Bounds on the spread of a 15b hole in HSeSeH

HSeSeH is a chain H–Se–Se–H with dihedral angle τ (0° is cis), with its middle bond along z. It has Se–H = 1.48 Å, Se–Se = 2.36 Å, ∠HSeSe = 97° and τ = 90°. Ĥ is the Coulomb Hamiltonian of 12 electrons (58 more are frozen) in 9 orbitals: 15b² 16a² 16b² 17a² 17b² 18a² of Hartree–Fock (RHF) in cc-pVDZ, and the 3 virtual combinations closest to the STO-3G space. Its rounded integrals define a finite-basis problem, not the continuum one. Energies are in eV, with totals counted from E(RHF) = −4800.795 Eh. The Fock levels are 15b −23.11 (82% on Se), 16a −14.90 (64% on Se), 16b −13.99 (72% on Se), 17a −11.85 (100% on Se), 17b −9.82 (96% on Se), 18a −9.77 (96% on Se), 18b 3.81 (100% on Se), 19a 8.82 (51% on H) and 19b 8.96 (51% on H). Percentages are uncertified weights of orbitals on sets of like atoms and, below, of vectors in excitations i → a of the RHF determinant (only the largest are listed).

ψ is the lowest of 1280 ¹A states (in C₂). An electron is suddenly removed from 15b. Bound the probability F(t) that the ion is left less than t above ψ, from k Lanczos steps on the normalized hole state. Their diagonal and off-diagonal elements a_k and b_k are fixed by its first 2k energy moments (ψ comes from an untimed, verified diagonalization). Bounds are rounded outwards. Widths are taken from the printed bounds; other table entries, intermediate steps and diagnostics use unrounded values.

The 15b spin orbital has occupation 0.9968, and its hole spreads over 3024 ²B states with mean a₁ = 23.190, against Koopmans' 23.11. The variance, b₁² = 2.868², is 19% 16a 16b → 19a, 13% 17a² → 18b and 9.8% 16b² → 19b. By Cantelli, F(19) ≤ 2.868²/(2.868² + 4.190²) ≈ 0.320 and F(31) ≥ 7.810²/(2.868² + 7.810²) ≈ 0.881.

With a₂ = 27.154 and b₂ = 7.872, the orthonormal polynomials at t = 25 are p₁ = 1.810/2.868 = 0.6311 and p₂ = (−2.154×0.6311 − 2.868)/7.872 = −0.5370. So a line at 25 can hold at most 1/(1 + 0.6311² + 0.5370²) ≈ 0.593. It does so when the Lanczos matrix is extended to 3×3 with the diagonal element 25 − 7.872×0.6311/(−0.5370) ≈ 34, which gives the rounded weights 0.3977 at 20.1, 0.5929 at 25 and 0.0094 at 39.5. By the Chebyshev–Markov–Stieltjes inequalities, its weight below t, without and with that line, encloses the true one: F(25) is in [0.397, 0.991]. No gap is needed.

The chain goes on with (a, b) = (39.0, 11.6), (40.7, 17.4), …, and 32 steps take 450 ms. The table bounds F(t), and its last row the most that any cell of a fine partition of the energy axis can hold:
t | k = 1 | k = 2 | k = 4 | k = 8 | k = 16 | k = 32
19 | [0, 0.320] | [0, 0.225] | [0, 0.177] | [0, 0.160] | [0.001, 0.145] | [0.006, 0.121]
21 | [0, 0.632] | [0, 0.612] | [0.004, 0.570] | [0.033, 0.475] | [0.078, 0.360] | [0.125, 0.260]
22 | [0, 0.854] | [0, 0.848] | [0.060, 0.725] | [0.081, 0.685] | [0.124, 0.586] | [0.160, 0.478]
23 | [0, 0.996] | [0.047, 0.947] | [0.162, 0.853] | [0.194, 0.824] | [0.227, 0.797] | [0.315, 0.740]
24 | [0.073, 1] | [0.212, 0.978] | [0.278, 0.946] | [0.362, 0.902] | [0.465, 0.862] | [0.575, 0.818]
25 | [0.284, 1] | [0.397, 0.991] | [0.416, 0.985] | [0.516, 0.952] | [0.632, 0.901] | [0.704, 0.865]
27 | [0.638, 1] | [0.656, 1] | [0.717, 0.997] | [0.748, 0.992] | [0.787, 0.975] | [0.829, 0.943]
31 | [0.881, 1] | [0.892, 1] | [0.937, 1] | [0.956, 0.999] | [0.977, 0.997] | [0.988, 0.996]
any one line | ≤ 1 | ≤ 0.92 | ≤ 0.70 | ≤ 0.65 | ≤ 0.59 | ≤ 0.46

Diagonalization (uncertified) finds the main lines 0.067 at 19.24 (17% 17b 18a → 19a), 0.066 at 21.47 (24% 16a 17a → 18b), 0.26 at 22.72 (24% 15b hole) and 0.049 at 23.72 (15% 17b² 18a → 18b 19a). The widest interval left, at t = 23, is 0.28 eV from the line at 22.72. At k = 32, the moments prove that no state of the ion holds half of the 15b hole, so the orbital picture fails for it.

For each hole, the same bounds on F at a window's two ends bound the weight in it:
hole | occupation | a₁ | b₁ | k | heaviest Ritz line | window | weight in it
15b | 0.997 | 23.19 | 2.87 | 32 | 0.434 at 22.50 | 20 to 24 | [0.393, 0.734]
16a | 0.986 | 15.25 | 3.29 | 32 | 0.819 at 14.32 | 12 to 16 | [0.894, 0.916]
16b | 0.988 | 14.29 | 3.50 | 32 | 0.899 at 13.31 | 11 to 15 | [0.900, 0.903]
17a | 0.984 | 12.15 | 3.30 | 32 | 0.947 at 11.51 | 10 to 14 | [0.947, 0.950]
17b | 0.997 | 9.87 | 3.34 | 32 | 0.944 at 9.12 | 7 to 11 | [0.943, 0.945]
18a | 0.996 | 9.83 | 3.36 | 32 | 0.943 at 9.08 | 7 to 11 | [0.943, 0.944]